Gap of a valence-bond solid of spins 5/2 and 2

An infinite chain repeats the sites A, B, C, of spins 5/2, 2, 5/2. H = Σhᵢ has P(7/2) + 3P(9/2) on AB, P(7/2) + 3P(9/2) on BC and P(3) + 3P(4) + 9P(5) on CA, where P(J) projects two neighbours on total spin J. Bound the bulk gap Δ.

All bounds are rounded outwards (lower ones down, upper ones up). The percentage width comes from the printed bounds, as does the percentage after “at least”, which is rounded down.

The ground state Ω has n = 2, 2, 3 spin-½ singlets on AB, BC, CA, which caps J at 5/2, 5/2, 2, and is unique by the AKLT argument. With x = Sᵢ·Sᵢ₊₁:
AB, BC: J = 1/2, 3/2, 5/2, 7/2, 9/2 has x = −7, −11/2, −3, 1/2, 5, so h = −(x + 7)(2x + 11)(x + 3)(34x − 305)/90720
CA: J = 0, 1, 2, 3, 4, 5 has x = −35/4, −31/4, −23/4, −11/4, 5/4, 25/4

Upper bounds. The single mode ΣuᵢSᵢᶻΩ is orthogonal to Ω. Sᵢᶻ raises a bond's total spin J by at most 1, so the bond costs K|uᵢ − uᵢ₊₁|², with K the product of the top J's probability, the mean squared matrix element and the first penalty. Correlations are ⟨SᵢᶻSⱼᶻ⟩ = (Sᵢ+1)(Sⱼ+1)/3 times −n/(n+2) for each bond between.
bond | J: probability | squared element | K | −n/(n+2)
AB | 1/2: 3/10, 3/2: 21/50, 5/2: 7/25 | 5/2 → 7/2: 6/7 | 6/25 | −1/2
BC | 1/2: 3/10, 3/2: 21/50, 5/2: 7/25 | 5/2 → 7/2: 6/7 | 6/25 | −1/2
CA | 0: 2/9, 1: 7/15, 2: 14/45 | 2 → 3: 27/20 | 21/50 | −3/5
For uᵢ = (−1)ⁱ a cell has energy 18/5 and squared norm 563/17, so Δ ≤ 306/2815. Multiplying uᵢ by 2, 3, 2 on A, B, C changes these to 468/25 and 2960/17, so Δ ≤ 0.108. Optimizing a plane wave that alters Ω's matrix-product tensors on 1, 2, 3 sites (23, 117, 602 parameters, 2 s) gives Δ ≤ 0.108, 0.0810, 0.0793 at a phase per cell of π. On 2 sites, waves with Sᶻ = 0, 1, 2 give 0.0810, 0.0810, 0.231.

On three sites the penalized spins of the two bonds overlap by 6j symbols. The lowest sectors of h₁ + h₂ with several states in which both bonds can be penalized:
sites | total spin | bond spins | overlaps | least nonzero level
ABC | 1 | 7/2 × 7/2 | [[1/7]] | 6/7
ABC | 2 | 7/2,9/2 × 7/2,9/2 | [[17/45,2√5/63], [2√5/63,1/126]] | (4410E² − 15869E + 8100)(4410E² − 19411E + 18306) = 0, E = 0.6158
ABC | 3 | 7/2,9/2 × 7/2,9/2 | [[38/63,4√11/63], [4√11/63,5/126]] | (882E² − 2891E + 891)(882E² − 4165E + 4293) = 0, E = 0.3444
ABC | 4 | 7/2,9/2 × 7/2,9/2 | [[2/3,4√5/21], [4√5/21,5/42]] | (294E² − 875E + 99)(294E² − 1477E + 1485) = 0, E = 0.1178
BCA | 1 | 7/2 × 3 | [[√70/35]] | 35E² − 70E + 33 = 0, E = (35 − √70)/35
BCA | 2 | 7/2,9/2 × 3,4 | [[22√7/105,8√5/105], [√35/42,1/42]] | 0.4165
BCA | 3 | 7/2,9/2 × 3,4,5 | [[29√210/630,13√2/42,√33/63], [√2310/126,√22/42,√3/126]] | 0.1284
BCA | 4 | 7/2,9/2 × 3,4,5 | [[√154/42,3√10/14,√35/21], [√770/42,3√2/14,√7/42]] | 0.8304
CAB has the same least levels as BCA.
Over all sectors, listed or not, the nonzero levels are at least 0.1178 on ABC; 0.1283 on BCA and CAB. As H² ≥ Σ(hᵢ + hᵢ₊₁)² − Σhᵢ², and h² is at most its largest weight times h, H² ≥ γH holds with γ, set by CA, equal to 0.1283 + 0.1283 − 9, which is not positive.

Lower bounds. Let εₘ be the least nonzero level of m consecutive terms with open ends. Terms more than 1 apart commute, so their products are ≥ 0, and ‖h‖ ≤ 9. Squaring the block and adding its translates, as Knabe did, then gives Δ ≥ (mεₘ − 9)/(m − 1), which no length below makes positive. More flexibly, a semidefinite program makes Σᵢⱼhᵢhⱼ/(m − |i − j|) − γΣhᵢ/m + Y⊗1 − 1⊗Y ≥ 0 on the block, where Y acts on the excited states of m − 1 terms, within each total spin. Over all translates Y cancels and only distant products are missing, so H² ≥ γH and Δ ≥ γ.
m | largest matrix | εₘ ≥ | its total spin and sites | unknowns in Y | γ | seconds
2 | 5 | 0.1178 | 4, ABC | 7 | fails (≈ −0.98) | 0.08
3 | 22 | 0.1124 | 3/2, ABCA | 139 | fails (≈ −0.067) | 0.3
4 | 105 | 0.1006 | 7/2, ABCAB | 2958 | 0.0699 | 10
5 | 470 | 0.1015 | 1, ABCABC | – | not run | 3

What mattered at m = 4. Each version of that inequality is limited by a worst block state (uncertified), whose products at distance 0, 1, … add up to about the best γ, in units of its energy. With Y = 0 it has 18, 32, 32, 18% of its energy on successive terms, whereas Y forces equal shares, on average over where the block starts.
version | % of its energy in the leading parts of h | products by distance | γ
Y = 0 | CA(3): 33, AB(7/2): 30, BC(7/2): 30, CA(4): 3, the rest: 4 | 1.132, −1.472, 0.176, 0.002 | none
no products beyond distance 1 | AB(7/2): 30, BC(7/2): 30, CA(3): 28, CA(4): 5, the rest: 7 | 1.249, −1.550 | none
full | CA(3): 33, AB(7/2): 31, BC(7/2): 31, CA(4): 2, the rest: 3 | 1.1053, −1.2260, 0.1876, 0.0030 | 0.0699

So 0.0699 ≤ Δ ≤ 0.0793, a width of 12% of the upper bound. The bound from the best explicit u above is too high by at least 36%.